A Delsarte–Yudin test of an eigenspace embedding of the block graph of a Steiner system S(2, 4, 37) as a ground state of 1/r² on S⁷³

N = 111 classical particles lie on the unit sphere in ℝ⁷⁴, and r is the chord between two. The energy E sums 1/r² over all 6105 pairs, and E₀ is its minimum. The candidate is the vertices of the block graph of a Steiner system S(2, 4, 37), which is distance-regular with intersection array {44, 24; 1, 16}, projected on the eigenspace −4 of its adjacency matrix and normalized.

Bounds are rounded outwards (lower ones down, upper ones up). Unlike other decimals, differences from a bound (also as percentages) use its printed value.

A vertex has 44, 66 others at graph distances 1, 2. The eigenvalue equation for the inner products t_i at distance i reads 44t₁ = −4, 1 + 19t₁ + 24t₂ = −4t₁, so they are −1/11, 1/22. Their squares sum to 3/2 over all vertices, which confirms the dimension 111/(3/2) = 74.

With t = x·y = 1 − r²/2, a pair has f(t) = 1/(2 − 2t). The zonal polynomials of S⁷³ are P₁ = t, P₂ = (74t² − 1)/73, P₃ = (76t³ − 3t)/73, … Decimals are calculated from unrounded values, and then rounded.
t | partners n | f | P₂ | P₃
−1/11 | 44 | 11/24 | −47/8833 | 287/97163
1/22 | 66 | 11/21 | −205/17666 | −172/97163
So E/N = ½ Σ n f = 2299/84. The candidate's structure factors S_k = 1 + Σ n P_k are S₁ = 0, S₂ = 0, S₃ = 8949/8833, so it's a 2-design. Any configuration's S_k are sums of squares, and for h = Σ c_k P_k,
2E/N = 111c₀ − h(1) + Σ n (f − h) + Σ_(k≥1) c_k S_k.
A bound needs h ≤ f and c₁, c₂, … ≥ 0.

Interpolating f at its own −1/11, −1/11, 1/22, 1/22 gives Newton coefficients 11/24, 121/288, 1331/3024, 14641/31752, and h = 0.5067897 + (208483/402192) P₁ + (97163/195804) P₂ + 0.4429033 P₃. It proves E₀/N ≥ 27.1446, and misses the candidate by (c₃S₃)/2 ≈ 0.224.

In an ideal 2-design, the 110 partners would have Σt = −1, Σt² = 1/2. Radau quadrature puts them at −1 and the root of 218t + 1, that is at −1, −0.0046, with weights 0.5, 109.5. Let h touch f nearby. The divided differences of f at −1, 0, 0 are
order 0: 1/4, 1/2, 1/2
order 1: 1/4, 1/2
order 2: 1/4
Newton's products expand as
t + 1 = 1 + P₁
(t + 1)t = 1/74 + P₁ + (73/74) P₂
So h = 149/296 + (1/2) P₁ + (73/296) P₂. The slack f − h = (1/4)(t + 1)t²/(1 − t) is nonnegative on [−1, 1). Hence E₀/N ≥ (111c₀ − h(1))/2 = (111 × 149/296 − 5/4)/2, and
27.3125 ≤ E₀/N ≤ 27.3691.

These bounds differ by 0.0566, which is 11% of the 0.518 saved over random positions. Of the slack, 67.0% comes from t = −1/11 and 33.0% from t = 1/22.

Lower degrees give 27.25 (degree 1, contacts at −0.009).